A wire network of eight cells at flux 3/10 per square

1 2 2 · ·
3 4 4 5 5
6 4 4 7 8

Equal digits mark the unit squares of one cell, and thin wires follow the cells' outlines. With f = 3/10 flux quanta per square, bound the lowest eigenvalue λ of (−i d/ds − a)², where a is the vector potential along a wire and junctions are Kirchhoff. In a superconductor, λ sets the Little–Parks shift of Tc.

Bounds are rounded outwards (lower ones down, upper ones up). Percentages come from the printed bounds.

From the picture's lower left corner, the junctions are at A(1, 3), B(0, 2), C(1, 2), D(3, 2), E(0, 1), F(1, 1), G(3, 1), H(4, 1), I(5, 1), J(1, 0), K(3, 0), L(4, 0). A ring of length P whose flux is δ from an integer costs at least (2πδ/P)². Share out each wire's kinetic energy among rings:

cells enclosed | wires | P | flux | level | share | share×level ≥
1 | AB AC BC | 4 | 3/10 | 9π²/400 | 1/3 | 0.0740
2 | AC AD CD | 6 | 3/5 | 4π²/225 | 1/3 | 0.0584
3 | BC BE CF EF | 4 | 3/10 | 9π²/400 | 1/6 | 0.0370
5 | DG DI GH HI | 6 | 3/5 | 4π²/225 | 1/3 | 0.0584
6 | EF EJ FJ | 4 | 3/10 | 9π²/400 | 1/6 | 0.0370
7 | GH GK HL KL | 4 | 3/10 | 9π²/400 | 1/6 | 0.0370
8 | HI HL IL | 4 | 3/10 | 9π²/400 | 1/6 | 0.0370
3, 4 | BC BE CD DG EF FJ GK JK | 10 | 3/2 | π²/100 | 1/6 | 0.0164
3, 6 | BC BE CF EJ FJ | 6 | 3/5 | 4π²/225 | 1/6 | 0.0292
4, 6 | CD CF DG EF EJ GK JK | 10 | 3/2 | π²/100 | 1/6 | 0.0164
4, 7 | CD CF DG FJ GH HL JK KL | 10 | 3/2 | π²/100 | 1/6 | 0.0164
7, 8 | GH GK HI IL KL | 6 | 3/5 | 4π²/225 | 1/6 | 0.0292
2, 4, 5 | AC AD CF DI FJ GH GK HI JK | 14 | 12/5 | 4π²/1225 | 1/6 | 0.0053
2, 3, 4, 6 | AC AD BC BE DG EJ GK JK | 12 | 12/5 | π²/225 | 1/6 | 0.0073
4, 5, 7, 8 | CD CF DI FJ IL JK KL | 12 | 12/5 | π²/225 | 1/6 | 0.0073

No wire's shares may exceed 1 in all, and each wire collects share×level from every ring through it. The phase θ is for later.

wire | cells beside it | ℓ | θ = 2πf∫x dy | share used | cost per probability
AB | 1 | 2 | 0 | 1/3 | 0.0740
AC | 1, 2 | 1 | −3π/5 | 1 | 0.0740 + 0.0584 + 0.0053 + 0.0073 = 0.1450
AD | 2 | 3 | −9π/5 | 2/3 | 0.0584 + 0.0053 + 0.0073 = 0.0710
BC | 1, 3 | 1 | 0 | 1 | 0.0740 + 0.0370 + 0.0164 + 0.0292 + 0.0073 = 0.1639
BE | 3 | 1 | 0 | 2/3 | 0.0370 + 0.0164 + 0.0292 + 0.0073 = 0.0899
CD | 2, 4 | 2 | 0 | 1 | 0.0584 + 0.0164 + 0.0164 + 0.0164 + 0.0073 = 0.1149
CF | 3, 4 | 1 | −3π/5 | 1 | 0.0370 + 0.0292 + 0.0164 + 0.0164 + 0.0053 + 0.0073 = 0.1116
DG | 4, 5 | 1 | −9π/5 | 1 | 0.0584 + 0.0164 + 0.0164 + 0.0164 + 0.0073 = 0.1149
DI | 5 | 3 | −3π | 2/3 | 0.0584 + 0.0053 + 0.0073 = 0.0710
EF | 3, 6 | 1 | 0 | 2/3 | 0.0370 + 0.0370 + 0.0164 + 0.0164 = 0.1068
EJ | 6 | 2 | 0 | 2/3 | 0.0370 + 0.0292 + 0.0164 + 0.0073 = 0.0899
FJ | 4, 6 | 1 | −3π/5 | 1 | 0.0370 + 0.0164 + 0.0292 + 0.0164 + 0.0053 + 0.0073 = 0.1116
GH | 5, 7 | 1 | 0 | 1 | 0.0584 + 0.0370 + 0.0164 + 0.0292 + 0.0053 = 0.1463
GK | 4, 7 | 1 | −9π/5 | 1 | 0.0370 + 0.0164 + 0.0164 + 0.0292 + 0.0053 + 0.0073 = 0.1116
HI | 5, 8 | 1 | 0 | 5/6 | 0.0584 + 0.0370 + 0.0292 + 0.0053 = 0.1299
HL | 7, 8 | 1 | −12π/5 | 1/2 | 0.0370 + 0.0370 + 0.0164 = 0.0904
IL | 8 | 2 | −3π | 1/2 | 0.0370 + 0.0292 + 0.0073 = 0.0735
JK | 4 | 2 | 0 | 1 | 0.0164 + 0.0164 + 0.0164 + 0.0053 + 0.0073 + 0.0073 = 0.0691
KL | 7 | 1 | 0 | 2/3 | 0.0370 + 0.0164 + 0.0292 + 0.0073 = 0.0899

The cheapest wire bounds the whole, so λ ≥ 0.0691, set by JK. From above, London's trial state has constant modulus. If its phase winds (0, 1, 0, 1, 1, 0, 0, 0) times around the cells, its loop currents 2πj obey Kirchhoff's equations, with lengths as resistances and winding − flux as the source:

4j₁ − j₂ − j₃ = −3/10
−j₁ + 6j₂ − 2j₄ = 1 − 3/5
−j₁ + 4j₃ − j₄ − j₆ = −3/10
−2j₂ − j₃ + 8j₄ − j₅ − j₆ − j₇ = 1 − 6/5
−j₄ + 6j₅ − j₇ − j₈ = 1 − 3/5
−j₃ − j₄ + 4j₆ = −3/10
−j₄ − j₅ + 4j₇ − j₈ = −3/10
−j₅ − j₇ + 4j₈ = −3/10

Thus j ≈ (−0.1054, 0.0278, −0.1494, −0.0638, 0.0216, −0.1283, −0.1098, −0.0971), and Σj×(right side) ≈ 0.2095. Times 4π², over the total length 28, this gives λ ≤ 0.2954. The windings (0, 1, 1, 1, 1, 0, 0, 0) give the next-lowest value, 0.3132.

Solving on each wire gives an exact count. The levels below k² number Σ⌊kℓ/π⌋ plus the negative pivots of the Hermitian matrix with diagonal Σ cot kℓ and off-diagonals −Σexp(iθ)/sin kℓ.

Here every kℓ is below π, so only the pivots count.

k | pivots, A to L | count
0.4643 | 2.92, 4.21, 3.94, 2.47, 3.13, 3.54, 3.83, 4.69, 1.53, 1.97, 2.12, 0.0047 | 0
0.4644 | 2.92, 4.21, 3.94, 2.46, 3.12, 3.54, 3.83, 4.69, 1.53, 1.97, 2.12, −0.00083 | 1

The count gives 0.215574 ≤ λ ≤ 0.215668. The rings reach 32% of that upper bound, and London's exceeds it by 37%.

The three methods at this and other fields:

flux f | rings' bound, best shares | λ | London's bound | windings
1/16 | 0.0313 | 0.0604 to 0.0605 | 0.0636 | (0, 0, 0, 0, 0, 0, 0, 0)
1/8 | 0.0534 | 0.0937 to 0.0938 | 0.0975 | (0, 0, 0, 1, 0, 0, 0, 0)
3/16 | 0.0685 | 0.174 to 0.175 | 0.204 | (0, 0, 0, 1, 1, 0, 0, 0)
1/4 | 0.0854 | 0.205 to 0.206 | 0.231 | (0, 1, 0, 1, 1, 0, 0, 0)
3/10 | 0.0738 | 0.215574 to 0.215668 | 0.296 | (0, 1, 0, 1, 1, 0, 0, 0)
3/8 | 0.0752 | 0.216 to 0.217 | 0.366 | (0, 1, 0, 2, 1, 0, 0, 0)
1/2 | 0.0798 | 0.174 to 0.175 | 0.346 | (0, 1, 1, 2, 1, 0, 1, 0)